An electron in a layer with a Coulomb-like wall potential and an electric field: local-energy bounds

In effective atomic units, H = −½ d²/dz² − 1/z − 0.25z − 0.125/(3 − z) acts in the 1D continuum region 0 < z < 3, with ψ = 0 on both walls. The electric force is 0.25, towards the right wall. Bound E, the lowest level, from both sides.

Bounds are rounded outwards (lower ones down, upper ones up). Gaps come from the printed numbers.

Put z = 3x and write ψ = f(x). On 0 < x < 1,
  Hf = [−(4x − 4x²)f″ − (24 − 21x + 54x² − 54x³)f]/(72x − 72x²).
The boundary conditions are f(0) = 0 and f(1) = 0. If f > 0 inside, E lies between the extremes of the local energy e = Hf/f (Barta). For e to stay finite, f needs f″(0) = −6f′(0) and f″(1) = (3/4)f′(1).

For f = a₀ + a₁x + a₂x² + a₃x³ + a₄x⁴ that means a₀ = 0, 3a₁ + a₂ = 0, a₀ + a₁ + a₂ + a₃ + a₄ = 0 and 3a₁ − 2a₂ − 15a₃ − 36a₄ = 0, so f = x − 3x² + 3x³ − x⁴ = x(1 − x)(1 − 2x + x²). It has a multiple zero at an end, and gives no two-sided bound.

Degree 5 allows:
  f = x(1 − x)(25 − 50x + 54x² − 21x³) = 25x − 75x² + 104x³ − 75x⁴ + 21x⁵,
  f′ = 25 − 150x + 312x² − 300x³ + 105x⁴,
  f″ = −150 + 624x − 900x² + 420x³,
  (72x − 72x²)·Hf = −771x² + 675x³ + 4104x⁴ − 10065x⁵ + 10107x⁶ − 5184x⁷ + 1134x⁸,
  e = (−257 − 289x + 1047x² − 972x³ + 378x⁴)/(600 − 1200x + 1296x² − 504x³).
Expand both polynomials in x^j(1 − x)^(4 − j):
j | numerator | denominator | ratio
0 | −257 | 600 | −0.428
1 | −1317 | 1200 | −1.098
2 | −1362 | 1296 | −1.051
3 | −773 | 888 | −0.870
4 | −93 | 192 | −0.484
The denominators are positive, so f has no other zero and e is a weighted mean of the ratios. Rows 1 and 0 prove −1.098 ≤ E ≤ −0.428. Subdivision sharpens that to −0.913 ≤ E ≤ −0.428, with e least near x = 0.53.

Degree 8 does better:
  f = x(1 − x)(22 − 44x + 73x² − 82x³ + 62x⁴ − 29x⁵ + 6x⁶) = 22x − 66x² + 117x³ − 155x⁴ + 144x⁵ − 91x⁶ + 35x⁷ − 6x⁸,
  f′ = 22 − 132x + 351x² − 620x³ + 720x⁴ − 546x⁵ + 245x⁶ − 48x⁷,
  f″ = −132 + 702x − 1860x² + 2880x³ − 2730x⁴ + 1470x⁵ − 336x⁶,
  (72x − 72x²)·Hf = −1290x² + 4866x³ − 8031x⁴ + 5847x⁵ + 3096x⁶ − 11673x⁷ + 12225x⁸ − 6930x⁹ + 2214x¹⁰ − 324x¹¹,
  e = (−430 + 762x − 723x² − 259x³ + 1237x⁴ − 1158x⁵ + 522x⁶ − 108x⁷)/(528 − 1056x + 1752x² − 1968x³ + 1488x⁴ − 696x⁵ + 144x⁶).
Expand both polynomials in x^j(1 − x)^(7 − j):
j | numerator | denominator | ratio
0 | −430 | 528 | −0.8144
1 | −2248 | 2640 | −0.8515
2 | −5181 | 6504 | −0.7966
3 | −7494 | 9432 | −0.7945
4 | −6839 | 8496 | −0.8050
5 | −3831 | 4728 | −0.8103
6 | −1172 | 1464 | −0.8005
7 | −157 | 192 | −0.8177
Rows 1 and 3, rounded outwards, prove −0.8516 ≤ E ≤ −0.7945. Subdivision sharpens that to −0.8248 ≤ E ≤ −0.8041, with e least near x = 0.12.

The next level is Δ ≈ 1.40 higher. Polynomials fitted to flatten e about a numerical solution's energy, checked exactly, give:
degree | lower | upper | gap/Δ | seconds
6 | −0.87 | −0.72 | 0.11 | 0.008
8 | −0.8141 | −0.8077 | 0.0046 | 0.01
10 | −0.81107 | −0.81088 | 1.4e-4 | 0.02
12 | −0.8109764 | −0.8109727 | 2.6e-6 | 0.02
15 | −0.8109745703 | −0.8109745638 | 4.6e-9 | 0.03

At E ≈ −0.8110 the eigenfunction's series begins x − 3x² + 5.31x³ − 7.30x⁴ + 7.97x⁵, and f/22 begins x − 3x² + 5.32x³ − 7.05x⁴ + 6.55x⁵. The printed f of degree 8 has ⟨z⟩ ≈ 1.293, against 1.288 for the eigenfunction (both uncertified). Its bounds are 0.015 Δ apart, while its mean energy is only 1.9e-5 Δ above E (from unrounded values).

The lowest level of H + gz is concave in g, with slope ⟨z⟩. Local-energy bounds put it above −0.798113 at g = 0.01, above −0.823884 at g = −0.01 and below −0.810974 at g = 0. The two chords give 1.2861 ≤ ⟨z⟩ ≤ 1.2910.